Fermions at fillings 1/3, 3/7 and 2/3 of the lowest Landau level, with V₁ = 1, V₃ = 0.5, V₅ = 0.1 and V₇ = 0.1

Spin-polarized fermions on the infinite plane are confined to the lowest Landau level, with ν particles per flux quantum. A pair with relative angular momentum m costs Vₘ, with V₁ = 1, V₃ = 0.5, V₅ = 0.1 and V₇ = 0.1, and all others zero. We bound e, the least energy per particle, in this projected model.

Bounds are rounded outwards: lower ones down, and upper ones (the trial states' energies) up. Gaps and percentages come from the printed numbers.

The guiding centres Rⱼ have a structure factor s = ⟨|Σⱼ exp(ik·Rⱼ)|²⟩/N ≥ 0, averaged over angles and without the mean density's peak. Write x = k² and [f] = ∫s f exp(−x/2) dx. A particle has on average aₘ = 2ν − 2(−1)ᵐ + [Lₘ] ≥ 0 partners of relative angular momentum m, with Laguerre's Lₘ(x). The statistics make aₘ = 0 for even m. Pairs of holes can't be negative in number either, so aₘ ≥ 8 − 4/ν for odd m. With U = L₁ + 0.5L₃ + 0.1L₅ + 0.1L₇ = 17/10 − (37/10)x + (23/10)x² − (5/6)x³ + (1/6)x⁴ − (11/600)x⁵ + (7/7200)x⁶ − (1/50400)x⁷, e = ½ΣVₘaₘ = 1.7ν + 1.7 + [U]/2. Since s ≥ 0, any W ≤ U has [W] ≤ [U]. A certificate is a W whose moment the constraints bound from below. Interval arithmetic proves each inequality for all x > 0.

Those are the pair constraints. For three-fermion operators O, ⟨O†O + OO†⟩ ≥ 0 gives matrix conditions on the same unknowns. T2 is for a pair with odd m and a hole with angular momentum j about it, up to some m + j. Its diagonal is aₘ/4 + [ψ] ≥ 1, where ψ = 2(i!/(i + l)!) xˡ Lᵢ⁽ˡ⁾(x)² exp(−x/2), i = min(m, j) and l = |m − j|. T1 is for three particles, up to some total angular momentum, and starts with 3a₁ + a₃ ≥ 16 − 16/(3ν).

ν = 1/3. Use T2 for m = 1 and j = 2, with ψ = x(2 − x)² exp(−x/2). The optimum with pair constraints alone violates it, with a₁/4 + [ψ] = 0.899.
W = −1.662L₀ + 0.103L₁ − 0.818L₂ + 0.016L₃ − 0.242L₄ − 0.049L₆ + 0.075L₇ − 0.01L₈ + 0.412ψ = −2.587 + 2.302x − 1.662x²/2 − 0.133x³/6 + 0.948x⁴/24 − 0.721x⁵/120 + 0.196x⁶/720 + 0.005x⁷/5040 − 0.01x⁸/40320 + 0.412ψ ≤ U

x | 0.5 | 1 | 2 | 5.2 | 7 | 10.4 | 15
U | 0.331 | −0.384 | −1.027 | −3.184 | −7.254 | −37.09 | −149
W | −1.283 | −0.855 | −1.027 | −3.186 | −7.347 | −37.15 | −158

So [W] = −5.538 + 5.174ν + 0.016a₃ + 0.075a₇ + 0.412(a₁/4 + [ψ] − 1), and e ≥ 34/15 − 143/75 = 0.36.

ν = 3/7. Use T2 for m = 1 and j = 2, with ψ = x(2 − x)² exp(−x/2). The optimum with pair constraints alone violates it, with a₁/4 + [ψ] = 0.826.
W = −1.581L₀ + 0.155L₁ − 0.762L₂ + 0.026L₃ − 0.246L₄ − 0.041L₆ + 0.1L₇ + 0.308ψ = −2.349 + 1.821x − 0.675x²/2 − 1.722x³/6 + 2.639x⁴/24 − 1.854x⁵/120 + 0.659x⁶/720 − 0.1x⁷/5040 + 0.308ψ ≤ U

x | 0.5 | 1 | 1.9 | 4 | 7.3 | 10 | 14.9
U | 0.331 | −0.384 | −0.981 | −2.083 | −8.472 | −31.49 | −145
W | −1.282 | −0.870 | −0.982 | −2.414 | −8.481 | −32.11 | −145

So [W] = −26839/7875 + 0.1a₇ + 0.308(a₁/4 + [ψ] − 1) + 0.026(3a₁ + a₃ − 32/9), and e ≥ 17/7 − 26839/15750 = 11411/15750.

ν = 2/3.
W = −1.63L₀ − 0.67L₂ + 0.09L₃ − 0.24L₄ − 0.05L₆ + 0.1L₇ = −2.4 + 1.63x − 0.49x²/2 − 1.63x³/6 + 2.51x⁴/24 − 1.8x⁵/120 + 0.65x⁶/720 − 0.1x⁷/5040 ≤ U

x | 0.5 | 1 | 2.2 | 4 | 7.8 | 10 | 14
U | 0.331 | −0.384 | −1.117 | −2.083 | −10.99 | −31.49 | −115
W | −1.674 | −1.196 | −1.118 | −2.401 | −11.02 | −32.07 | −117

So [W] = −1.98 + 0.09(a₃ − 2) + 0.1(a₇ − 2), and e ≥ 17/6 − 0.99 = 553/300.

Upper bounds come from Hartree–Fock states. Uniform occupation gives 2νΣVₘ, and each density wave adds its direct energy less its exchange. Laughlin's 1/p state has aₘ = 0 for m < p, so its energy is at most the largest that the constraints then allow. Five crystals that converged poorly are left out.

State | ν = 1/3 | ν = 3/7 | ν = 2/3
uniform occupation | 1.134 | 1.458 | 2.267
stripes | 0.736 (period 4.6) | 1.102 (period 4.7) | 2.068 (period 4.6)
triangular Wigner crystal | 0.671 | 1.092 | 2.036 (of holes)
triangular crystal of 2-particle bubbles | 0.749 | 1.083 | 2.075 (of holes)
Laughlin fluid | 0.929 (1/3) | – | –
triangular crystal of 3-particle bubbles | – | 1.192 | –
domains of Laughlin's 1/3 and 2/3 | – | 1.478 | 2.165

Optimized lower bounds follow, first from the pair constraints up to a given m, and last with one group of them left out.

Constraints | ν = 1/3 | ν = 3/7 | ν = 2/3 | Time
m ≤ 7 | 0.295 | 0.689 | 1.847 | 0.04 s
m ≤ 11 | 0.327 | 0.729 | 1.863 | 0.06 s
m ≤ 15 | 0.355 | 0.767 | 1.877 | 0.08 s
m ≤ 19 | 0.358 | 0.770 | 1.879 | 0.09 s
pairs and T1 to 15 | 0.358 | 0.829 | 1.879 | 0.2 s
pairs and T2 to 4 | 0.373 | 0.786 | 1.886 | 0.1 s
pairs and T2 to 10 | 0.479 | 0.895 | 1.939 | 0.4 s
pairs and T1 to 15 and T2 to 16 | 0.495 | 0.910 | 1.947 | 1.1 s
m ≤ 19 without aₘ ≥ 0 | 0.259 | 0.708 | 1.879 | –
m ≤ 19 without hole pairs | – | – | 1.831 | –

With gaps relative to the best trial energy:
At ν = 1/3, 0.495 ≤ e ≤ 0.671 (26%); T1 and T2 close 44% of the gap that pairs leave.
At ν = 3/7, 0.910 ≤ e ≤ 1.083 (16%); T1 and T2 close 45% of the gap that pairs leave.
At ν = 2/3, 1.947 ≤ e ≤ 2.036 (4.4%); T1 and T2 close 43% of the gap that pairs leave.

The first amplitudes at the relaxations' optima are uncertified, and 0 means under 0.0005.

m | 1 | 3 | 5 | 7
ν = 1/3: aₘ with pair constraints | 0.23 | 0 | 4.90 | 0
with T1 and T2 | 0.54 | 0.20 | 3.06 | 0.48
in the best trial state | 0.28 | 1.40 | 2.08 | 1.51
ν = 3/7: aₘ with pair constraints | 0.99 | 0 | 4.92 | 0.63
with T1 and T2 | 1.03 | 0.74 | 3.20 | 0.99
in the best trial state | 1.21 | 1.09 | 1.88 | 2.21
ν = 2/3: aₘ with pair constraints | 2.11 | 2.00 | 4.45 | 2.00
with T1 and T2 | 2.27 | 2.10 | 3.53 | 2.24
in the best trial state | 2.14 | 2.70 | 3.04 | 2.76